Temple's inequality for a well between two plateaus

(a) A particle on the line has H = −d²/dx² + V with V = 4 tanh⁴x − (1/4) tanh³x (ħ²/2m = 1). E₀ is its lowest energy. Enclose E₀ from the mean and variance of H in simple states, with a proved bound on the next level.
(b) As in (a), with V = 8 tanh⁴x − (1/4) tanh³x.
(c) As in (a), with V = 20 tanh⁴x − (1/4) tanh³x.

Bounds are rounded outwards (lower ones down, upper ones up), and energy variances are rounded up. Gaps and percentages come from the rounded numbers as printed.

(a) Put t = tanh x ∈ (−1, 1), so that t′ = 1 − t² and V = 4t⁴ − t³/4, which tends to 17/4 on the left and 15/4 on the right.

Let E₁ be the bottom of the rest of the spectrum. The Rosen–Morse potential V₀ = 126t²/25 has levels eₙ = 126/25 − (9/5 − n)² while 9/5 − n > 0, and a continuum from 126/25. Since
  V − V₀ + 26/15 = 4t⁴ − t³/4 − 126t²/25 + 26/15 = 4(t² − t/32 − 13/20)² + (39/256)(t − 8/15)² + 3t²/800 ≥ 0
min–max gives E₁ ≥ 22/5 − 26/15 = 8/3.

If E₁ ≥ ρ, then (H − E₀)(H − ρ) ≥ 0, so a state of mean energy η < ρ and variance σ² gives Temple's bounds η − σ²/(ρ − η) ≤ E₀ ≤ η. Take ρ = 8/3.

For ψ = φ = (sech x)^(5/4), (H − 5/4)ψ = (4t⁴ − t³/4 − 45t²/16)φ. Averaging over the normalized φ², (n + 5/2)⟨tⁿ⁺¹⟩ = n⟨tⁿ⁻¹⟩, so ⟨t²⟩ = 2/7, ⟨t³⟩ = 0, ⟨t⁴⟩ = 12/77, ⟨t⁵⟩ = 0, ⟨t⁶⟩ = 8/77, ⟨t⁷⟩ = 0 and ⟨t⁸⟩ = 16/209. Then
  (ψ, (H − 5/4)ψ) = ⟨4t⁴ − t³/4 − 45t²/16⟩ = 48/77 − 45/56 = −111/616
  ‖(H − 5/4)ψ‖² = ⟨16t⁸ − 2t⁷ − 359t⁶/16 + 45t⁵/32 + 2025t⁴/256⟩ = 256/209 − 359/154 + 6075/4928 = 11841/93632
so η = 5/4 − 111/616 = 659/616 and σ² = 11841/93632 − (111/616)² < 0.094. Thus E₀ ≥ 659/616 − 0.094/(8/3 − 659/616) > 1.010.

So 1.010 ≤ E₀ ≤ 1.070, a gap of 5.7% of the zero-point energy. Numerically (uncertified) E₀ ≈ 1.0505. On the same scale the lower bound misses it by 3.9%, and the upper by 1.9%. Weinstein's η − σ, which is first order in σ, gives only E₀ ≥ 0.763 for this state.

(b) Put t = tanh x ∈ (−1, 1), so that t′ = 1 − t² and V = 8t⁴ − t³/4, which tends to 33/4 on the left and 31/4 on the right.

The Rosen–Morse potential V₀ = 35t²/4 has levels eₙ = 35/4 − (5/2 − n)² while 5/2 − n > 0, and a continuum from 35/4. Since
  V − V₀ + 13/5 = 8t⁴ − t³/4 − 35t²/4 + 13/5 = (t − 3/4)²[8(t + 47/64)² + 31/512] + (89/640 − 3t/64) ≥ 0
min–max gives E₁ ≥ 13/2 − 13/5 = 39/10.

Take ρ = 39/10.

For ψ = φ = sech²x, (H − 2)ψ = (8t⁴ − t³/4 − 6t²)φ. Averaging over the normalized φ², (n + 4)⟨tⁿ⁺¹⟩ = n⟨tⁿ⁻¹⟩, so ⟨t²⟩ = 1/5, ⟨t³⟩ = 0, ⟨t⁴⟩ = 3/35, ⟨t⁵⟩ = 0, ⟨t⁶⟩ = 1/21, ⟨t⁷⟩ = 0 and ⟨t⁸⟩ = 1/33. Then
  (ψ, (H − 2)ψ) = ⟨8t⁴ − t³/4 − 6t²⟩ = 24/35 − 6/5 = −18/35
  ‖(H − 2)ψ‖² = ⟨64t⁸ − 4t⁷ − 1535t⁶/16 + 3t⁵ + 36t⁴⟩ = 64/33 − 1535/336 + 108/35 = 2813/6160
so η = 2 − 18/35 = 52/35 and σ² = 2813/6160 − (18/35)² < 0.193. Thus E₀ ≥ 52/35 − 0.193/(39/10 − 52/35) > 1.405.

So 1.405 ≤ E₀ ≤ 1.486, a gap of 5.5% of the zero-point energy. Numerically (uncertified) E₀ ≈ 1.4716. On the same scale the lower bound misses it by 4.5%, and the upper by 0.98%. Weinstein's η − σ, which is first order in σ, gives only E₀ ≥ 1.046 for this state.

(c) Put t = tanh x ∈ (−1, 1), so that t′ = 1 − t² and V = 20t⁴ − t³/4, which tends to 81/4 on the left and 79/4 on the right.

The Rosen–Morse potential V₀ = 12t² has levels eₙ = 12 − (3 − n)² while 3 − n > 0, and a continuum from 12. Since
  V − V₀ + 2 = 20t⁴ − t³/4 − 12t² + 2 = 20(t² − t/160 − 3/10)² + (1 − t)(t/1280 + 97/1280) + 159/1280 ≥ 0
min–max gives E₁ ≥ 8 − 2 = 6.

Take ρ = 6.

For ψ = φ = sech³x, (H − 3)ψ = (20t⁴ − t³/4 − 12t²)φ. Averaging over the normalized φ², (n + 6)⟨tⁿ⁺¹⟩ = n⟨tⁿ⁻¹⟩, so ⟨t²⟩ = 1/7, ⟨t³⟩ = 0, ⟨t⁴⟩ = 1/21, ⟨t⁵⟩ = 0, ⟨t⁶⟩ = 5/231, ⟨t⁷⟩ = 0 and ⟨t⁸⟩ = 5/429. Then
  (ψ, (H − 3)ψ) = ⟨20t⁴ − t³/4 − 12t²⟩ = 20/21 − 12/7 = −16/21
  ‖(H − 3)ψ‖² = ⟨400t⁸ − 10t⁷ − 7679t⁶/16 + 6t⁵ + 144t⁴⟩ = 2000/429 − 5485/528 + 48/7 = 54337/48048
so η = 3 − 16/21 = 47/21 and σ² = 54337/48048 − (16/21)² < 0.551. Thus E₀ ≥ 47/21 − 0.551/(6 − 47/21) > 2.091.

So 2.091 ≤ E₀ ≤ 2.239, a gap of 6.7% of the zero-point energy. Numerically (uncertified) E₀ ≈ 2.2127. On the same scale the lower bound misses it by 5.5%, and the upper by 1.2%. Weinstein's η − σ, which is first order in σ, gives only E₀ ≥ 1.495 for this state.